Anderson's cluster bound for the four-state quantum Potts model on the infinite square lattice

Each site is bonded to its four nearest neighbours. Each site has one of four colours. A bond with equal colours has energy J, and each change of one site's colour has amplitude −h. Enclose the ground-state energy per site, e₀, for
  (a) J = −4; h = 5
  (b) J = −4; h = 2

Bounds are rounded outwards (lower ones down, upper ones up). Percentages come from the rounded numbers as printed.

(a) The lattice contains a star with four arms, with bonds 1–2, 1–3, 1–4, 1–5. Let K be the same model on this cluster, with J = −4; h = 6 on site 1 and 1 elsewhere. Its couplings total ΣJ = −16, Σh = 10, which is what H has for 2 sites, counting half of each bond at a site. The lattice's symmetries reach every site and every bond, so all copies of K add up to a multiple of H. Hence e₀ is at least K's lowest level divided by that number of sites.

No off-diagonal element is positive, so by Perron–Frobenius some ground state is nonnegative and has every symmetry. Up to the site permutations (2 3 4 5) and (2 3), and renaming the colours, the amplitudes (with their weights) are ψ₁ on AAAAA (4), ψ₂ on AAAAB (48), ψ₃ on AAABB (72), ψ₄ on AAABC (144), ψ₅ on AABBB (48), ψ₆ on AABBC (288), ψ₇ on AABCD (96), ψ₈ on ABBBB (12), ψ₉ on ABBBC (96), ψ₁₀ on ABBCC (72), ψ₁₁ on ABBCD (144). The weight w counts the configurations that share an amplitude. K is symmetric for the squared norm Σ wψ², and ⟨K⟩ = Σ wψ(Kψ)/Σ wψ². On the amplitudes, K acts as
  (Kψ)₁ = −16ψ₁ − 12ψ₂ − 18ψ₈
  (Kψ)₂ = −ψ₁ − 14ψ₂ − 3ψ₃ − 6ψ₄ − 6ψ₅ − 12ψ₉
  (Kψ)₃ = −2ψ₂ − 14ψ₃ − 4ψ₄ − 2ψ₅ − 4ψ₆ − 12ψ₁₀
  (Kψ)₄ = −2ψ₂ − 2ψ₃ − 10ψ₄ − 16ψ₆ − 2ψ₇ − 6ψ₁₁
  (Kψ)₅ = −6ψ₂ − 3ψ₃ − 4ψ₅ − 6ψ₆ − ψ₈ − 14ψ₉
  (Kψ)₆ = −ψ₃ − 8ψ₄ − ψ₅ − 13ψ₆ − 2ψ₇ − ψ₉ − ψ₁₀ − 7ψ₁₁
  (Kψ)₇ = −3ψ₄ − 6ψ₆ − 22ψ₇ − 3ψ₁₁
  (Kψ)₈ = −6ψ₁ − 4ψ₅ − 12ψ₈ − 8ψ₉
  (Kψ)₉ = −6ψ₂ − 7ψ₅ − 3ψ₆ − ψ₈ − 7ψ₉ − 3ψ₁₀ − 3ψ₁₁
  (Kψ)₁₀ = −12ψ₃ − 4ψ₆ − 4ψ₉ − 6ψ₁₀ − 4ψ₁₁
  (Kψ)₁₁ = −6ψ₄ − 14ψ₆ − 2ψ₇ − 2ψ₉ − 2ψ₁₀ − 4ψ₁₁
For any positive ψ, the lowest level is a weighted average of the entry-by-entry ratios Kψ/ψ, as the overlap of ψ with that nonnegative ground state shows. So the least ratio is a lower bound (Barta). ψ = (97, 72, 58, 56, 52, 48, 47, 52, 46, 44, 42) gives Kψ = (−3352, −2479, −2004, −1934, −1798, −1660, −1616, −1782, −1572, −1504, −1450), so e₀ ≥ (−415/12)/2 = −415/24 ≥ −17.2917.

For an upper bound, give every site the unnormalized amplitudes (1, 1, 1, 1). Two colours agree with probability 1/4, and the operator that sums all changes of a site's colour has the mean 3. With 2 bonds per site, e₀ ≤ −8·(1/4) − 5·3 = −17.

Hence −17.2917 ≤ e₀ ≤ −17, a gap of 1.9% of the trial energy's depth below the spectrum's mean (at −2).

(b) The lattice contains a square, with bonds 1–2, 1–4, 2–3, 3–4. Let K be the same model on this cluster, with J = −4; h = 1. Its couplings total ΣJ = −16, Σh = 4, which is what H has for 2 sites.

Up to the site permutations (1 2 3 4) and (1 3), and renaming the colours, the amplitudes (with their weights) are ψ₁ on AAAA (4), ψ₂ on AAAB (48), ψ₃ on AABB (24), ψ₄ on AABC (96), ψ₅ on ABAB (12), ψ₆ on ABAC (48), ψ₇ on ABCD (24). Now
  (Kψ)₁ = −16ψ₁ − 12ψ₂
  (Kψ)₂ = −ψ₁ − 10ψ₂ − 2ψ₃ − 4ψ₄ − ψ₅ − 2ψ₆
  (Kψ)₃ = −4ψ₂ − 8ψ₃ − 8ψ₄
  (Kψ)₄ = −2ψ₂ − 2ψ₃ − 8ψ₄ − 2ψ₆ − 2ψ₇
  (Kψ)₅ = −4ψ₂ − 8ψ₆
  (Kψ)₆ = −2ψ₂ − 4ψ₄ − 2ψ₅ − 2ψ₆ − 2ψ₇
  (Kψ)₇ = −8ψ₄ − 4ψ₆
ψ = (97, 22, 16, 10, 8, 7, 6) gives Kψ = (−1816, −411, −296, −182, −144, −126, −108), so e₀ ≥ (−1816/97)/2 = −908/97 ≥ −9.3609.

For an upper bound, give every site the unnormalized amplitudes (6, 1, 1, 1). Two colours agree with probability 433/507, and the operator that sums all changes of a site's colour has the mean 14/13. With 2 bonds per site, e₀ ≤ −8·(433/507) − 2·(14/13) = −4556/507 ≤ −8.9861.

Hence −9.3609 ≤ e₀ ≤ −8.9861, a gap of 5.4% of the trial energy's depth below the spectrum's mean (at −2).